Replacing an exponential by a rational function for an exponential well in two dimensions

(a) A particle in two dimensions has H = −∇² + V with V = 4/r − 80e^(−r) (ħ²/2m = 1). E₀ is its lowest energy with angular momentum ℓ = 1. Enclose E₀ using only rational arithmetic for the lower bound.
(b) As in (a), with V = 4/r − 150e^(−r).

Bounds are rounded outwards (lower ones down, upper ones up). Gaps and percentages come from the rounded numbers as printed.

(a) Writing ψ = re^(iθ)f(r) makes f a radial function in 4 dimensions, with ∇²f = f″ + 3f′/r and weight r³.

For real W(r), integrating ‖f′ + Wf‖² by parts gives H = A†A + U, with A = d/dr + W and U = V + div W − W², where div W = W′ + 3W/r (it is enough to treat f that vanish near r = 0). As A†A ≥ 0, E₀ ≥ inf U, and a number lies under U if the difference can be written with no negative term. Cutting the series of e^r makes the well deeper, so V may be replaced by a rational function under it.

With V ≥ 4/r − 80/(1 + r) and W = (5r + 1)/(r + 1),
  div W − W² = −(25r³ − 5r² − 21r − 3)/(r(r + 1)²)
  r(r + 1)²(U + 179/5) = 54r³/5 + 3r²/5 − 76r/5 + 7 = (r − 2/3)²(54r/5 + 15) + 1/3 ≥ 0
so E₀ ≥ −179/5 = −35.8.

With V ≥ 4/r − 80/(1 + r + r²/2) and W = (19r − 2)/(r² + 2r + 2),
  div W − W² = −(323r³ − 188r² − 140r + 12)/(r(r² + 2r + 2)²)
  r(r² + 2r + 2)²(U + 117/4) = 117r⁵/4 + 121r⁴ − 233r³ + 134r² − 31r + 4 = (r − 2/3)²[(3249/64)(r − 8/19)² + 117r³/4 + 6543r²/64] + 7r⁴ + 3r³/4 ≥ 0
so E₀ ≥ −117/4 = −29.25.

Upper bound. With the true V, f = e^(−ar) has ⟨H⟩ = a² + 8a/3 − 80(2a/(2a + 1))⁴, least near a = 2.92. For a = 3, E₀ ≤ 9 + 8 − 80(6/7)⁴ = −62863/2401 < −26.18.

So −29.25 ≤ E₀ ≤ −26.18, a gap of 35% of the kinetic energy (8.82). Numerically (uncertified) E₀ ≈ −27.395. On the same scale the lower bounds −35.80 and −29.25 miss it by 95% and 21%, and the upper by 14%.

(b) With V ≥ 4/r − 150/(1 + r) and W = (8r + 1)/(r + 1),
  div W − W² = −(64r³ − 8r² − 33r − 3)/(r(r + 1)²)
  r(r + 1)²(U + 241/3) = 49r³/3 + 68r²/3 − 86r/3 + 7 = (49/3)r(r − 1/2)² + 39(r − 131/312)² + 311/2496 ≥ 0
so E₀ ≥ −241/3 > −80.4.

With V ≥ 4/r − 150/(1 + r + r²/2) and W = 2(74r − 5)/(5(r² + 2r + 2)),
  div W − W² = −2(10212r³ − 3675r² − 2810r + 150)/(25r(r² + 2r + 2)²)
  r(r² + 2r + 2)²(U + 71) = 71r⁵ + 288r⁴ − 13324r³/25 + 294r² − 296r/5 + 4 = (r − 3/5)²[(r − 1/6)²(71r + 3445/9) + 2(r − 193/432)² + 7391/93312] + 544r⁴/45 + 1499r³/675 ≥ 0
so E₀ ≥ −71.

Upper bound. With the true V, f = e^(−ar) has ⟨H⟩ = a² + 8a/3 − 150(2a/(2a + 1))⁴, least near a = 3.95. For a = 4, E₀ ≤ 16 + 32/3 − 150(8/9)⁴ < −66.9.

So −71.0 ≤ E₀ ≤ −66.9, a gap of 26% of the kinetic energy (15.8). Numerically (uncertified) E₀ ≈ −69.19. On the same scale the lower bounds −80.4 and −71.0 miss it by 71% and 11%, and the upper by 14%.